Stacking of close-packed layers, with J₁, J₂, J₃, J₅ and K

An infinite stack of close-packed layers has each layer in position A, B or C, unlike the one below. Let σᵢ = +1 if the step to layer i is A→B, B→C or C→A, and −1 otherwise. The energy is the sum over i of w = −J₁σᵢ₋₁σᵢ − J₂σᵢ₋₂σᵢ − J₃σᵢ₋₃σᵢ − J₅σᵢ₋₅σᵢ − Kσᵢ₋₅σᵢ₋₃σᵢ₋₂σᵢ. Bound the least energy per layer, E₀, over all sequences, for (J₁, J₂, J₃, J₅, K) = (5, 8, −6, 3, −6), (−3, 1, −2, 3, −1) and (−2, −3, −2, 2, 2).

Call a layer h if its two neighbours have the same position, and c otherwise. Then σ changes sign exactly at the h layers, so the letters fix every term. A sequence is a walk v → v′ on 16 states, the last four symbols, and w(x) is the cost of appending x. For any function u, u(v′) − u(v) telescopes, so E₀ ≥ min [w + u(v′) − u(v)] over all steps. Any cycle's mean cost is an upper bound, and the best u reaches the minimum mean cycle.

For (5, 8, −6, 3, −6), no step is cheaper than appending c to chhc, so E₀ ≥ −5 − 8 − 6 − 3 − 6 = −28.

v | w(c) | w(h)
cccc | −4 | 4
ccch | −6 | 6
cchc | −10 | 10
cchh | 0 | 0
chcc | −10 | 10
chch | 0 | 0
chhc | −28 | 28
chhh | 18 | −18
hccc | −10 | 10
hcch | 0 | 0
hchc | −28 | 28
hchh | 18 | −18
hhcc | −4 | 4
hhch | −6 | 6
hhhc | −10 | 10
hhhh | 0 | 0

Write the state as abde, with c = +1 and h = −1. A linear program finds the best polynomial u of each degree.
Karp's algorithm finds the cycle (cccch) = 10H, which gives E₀ ≤ −32/5. Gaps are relative to the full range of the energy per layer, from the minimum to the maximum mean cycle, 356/15.
Degree 1, 4 coefficients: u = 5d + 5e − 2a − 4b gives E₀ ≥ −14, a gap of 32%.
Degree 2, 10 coefficients: u = d + e + 3ab + 3bd + 7de gives E₀ ≥ −12, a gap of 24%.
Degree 3, 14 coefficients: u = (2a + 3b + 19d + 20e + 21ab + 21bd + 21de − 15abd + 4abe − 3ade − 16bde)/5 gives E₀ ≥ −32/5. Then no excess Δ = w + u(v′) − u(v) + 32/5 is negative:

v | u | Δ(c) | Δ(h)
cccc | 77/5 | 12/5 | 0
ccch | 5 | 0 | 16/5
cchc | 23/5 | 0 | 0
cchh | −21/5 | 0 | 36/5
chcc | 41/5 | 0 | 52/5
chch | −59/5 | 24/5 | 8/5
chhc | −53/5 | 8/5 | 32
chhh | −17/5 | 156/5 | 8/5
hccc | 59/5 | 0 | 48/5
hcch | 11/5 | 44/5 | 0
hchc | −67/5 | 0 | 36
hchh | −83/5 | 152/5 | 8/5
hhcc | 63/5 | 8/5 | 0
hhch | −13 | 0 | 44/5
hhhc | 17/5 | 28/5 | 0
hhhh | 49/5 | 0 | 32/5

Δ vanishes along ccch → cchc → chcc → hccc → cccc → ccch, which repeats (cccch), the polytype 10H with layers ABCABCBACB, so E₀ = (J₃ + 5J₅ + 3K − 3J₁ − J₂)/5 = −32/5. No other cycle ties. A cheapest fault, …(cccch) ccccch (cccch)…, pays 12/5 on cccc → cccc. Now vary J₂ alone. As E₀ is concave, certificates at the crossings and limits (not shown) prove the whole table.

a ground state | E₀ | range
(ch) = 4H | 6 + J₂ | J₂ ≤ −31
(cchch) = 15R | (3J₂ − 32)/5 | −31 ≤ J₂ ≤ −1
(cccchch) = 7H | (J₂ − 48)/7 | −1 ≤ J₂ ≤ 6
(cccch) = 10H | (−24 − J₂)/5 | 6 ≤ J₂ ≤ 11
(c) = 3C | 4 − J₂ | J₂ ≥ 11

For (−3, 1, −2, 3, −1), no step is cheaper than appending h to chhh, so E₀ ≥ −3 − 1 − 2 − 3 − 1 = −10.

v | w(c) | w(h)
cccc | 2 | −2
ccch | 4 | −4
cchc | 4 | −4
cchh | 2 | −2
chcc | 6 | −6
chch | 0 | 0
chhc | −4 | 4
chhh | 10 | −10
hccc | 6 | −6
hcch | 0 | 0
hchc | −4 | 4
hchh | 10 | −10
hhcc | 2 | −2
hhch | 4 | −4
hhhc | 4 | −4
hhhh | 2 | −2

Karp's algorithm finds the cycle (chhhh) = 15R, which gives E₀ ≤ −26/5. Gaps are relative to the full range, 48/5.
Degree 1, 4 coefficients: u = −2a − 4b − 3d − 4e gives E₀ ≥ −6, a gap of 8.3%.
Degree 2, 10 coefficients: u = (12ab + 12bd + 9de − 9e)/5 gives E₀ ≥ −26/5. Then no excess Δ = w + u(v′) − u(v) + 26/5 is negative:

v | u | Δ(c) | Δ(h)
cccc | 24/5 | 36/5 | 16/5
ccch | 24/5 | 4/5 | 0
cchc | −18/5 | 8 | 0
cchh | 18/5 | 0 | 16/5
chcc | −24/5 | 16 | 4
chch | −24/5 | 8/5 | 44/5
chhc | −18/5 | 24/5 | 64/5
chhh | 18/5 | 64/5 | 0
hccc | 0 | 16 | 4
hcch | 0 | 8/5 | 44/5
hchc | −42/5 | 24/5 | 64/5
hchh | −6/5 | 64/5 | 0
hhcc | 0 | 36/5 | 16/5
hhch | 0 | 4/5 | 0
hhhc | 6/5 | 8 | 0
hhhh | 42/5 | 0 | 16/5

Δ vanishes along hhhh → hhhc → hhch → hchh → chhh → hhhh, which repeats (chhhh), the polytype 15R with layers ABCBCBCACACABAB, so E₀ = (3J₁ − J₂ − J₃ − 5J₅ + 3K)/5 = −26/5. No other cycle ties. A cheapest fault, …(chhhh) h (chhhh)…, pays 16/5 on hhhh → hhhh. Now vary J₂ alone.

a ground state | E₀ | range
(ch) = 4H | 1 + J₂ | J₂ ≤ −11
(cchch) = 15R | (3J₂ − 17)/5 | −11 ≤ J₂ ≤ −2
(chhhh) = 15R | (−25 − J₂)/5 | −2 ≤ J₂ ≤ 5
(h) = 2H | −1 − J₂ | J₂ ≥ 5

For (−2, −3, −2, 2, 2), no step is cheaper than appending h to chcc, so E₀ ≥ −2 − 3 − 2 − 2 − 2 = −11.

v | w(c) | w(h)
cccc | 3 | −3
ccch | 1 | −1
cchc | 3 | −3
cchh | 1 | −1
chcc | 11 | −11
chch | −7 | 7
chhc | 3 | −3
chhh | 1 | −1
hccc | 11 | −11
hcch | −7 | 7
hchc | 3 | −3
hchh | 1 | −1
hhcc | 3 | −3
hhch | 1 | −1
hhhc | 3 | −3
hhhh | 1 | −1

Degree 1, 4 coefficients: u = −4d − 3e gives E₀ ≥ −5. Then no excess Δ = w + u(v′) − u(v) + 5 is negative:

v | u | Δ(c) | Δ(h)
cccc | −7 | 8 | 8
ccch | −1 | 8 | 12
cchc | 1 | 0 | 0
cchh | 7 | 0 | 4
chcc | −7 | 16 | 0
chch | −1 | 0 | 20
chhc | 1 | 0 | 0
chhh | 7 | 0 | 4
hccc | −7 | 16 | 0
hcch | −1 | 0 | 20
hchc | 1 | 0 | 0
hchh | 7 | 0 | 4
hhcc | −7 | 8 | 8
hhch | −1 | 8 | 12
hhhc | 1 | 0 | 0
hhhh | 7 | 0 | 4

Δ vanishes along chch → hchc → chch, which repeats (ch), the polytype 4H with layers ABCB, so E₀ = J₂ − K = −5. Other cycles, such as (cch) = 6H and (cchch) = 15R, have no excess either. In all, 7 steps on 5 states lie on such cycles. The largest eigenvalue of their adjacency matrix is the root 1.3247 of x³ − x − 1, whose logarithm, 0.281, is the residual entropy per layer. Now vary K alone.

a ground state | E₀ | range
(cchh) = 12R | K | K ≤ −13/2
(cchchhhhch) = 10H | (3K − 13)/5 | −13/2 ≤ K ≤ −5/2
(cchch) = 15R | (−23 − K)/5 | −5/2 ≤ K ≤ 2
(ch) = 4H | −3 − K | K ≥ 2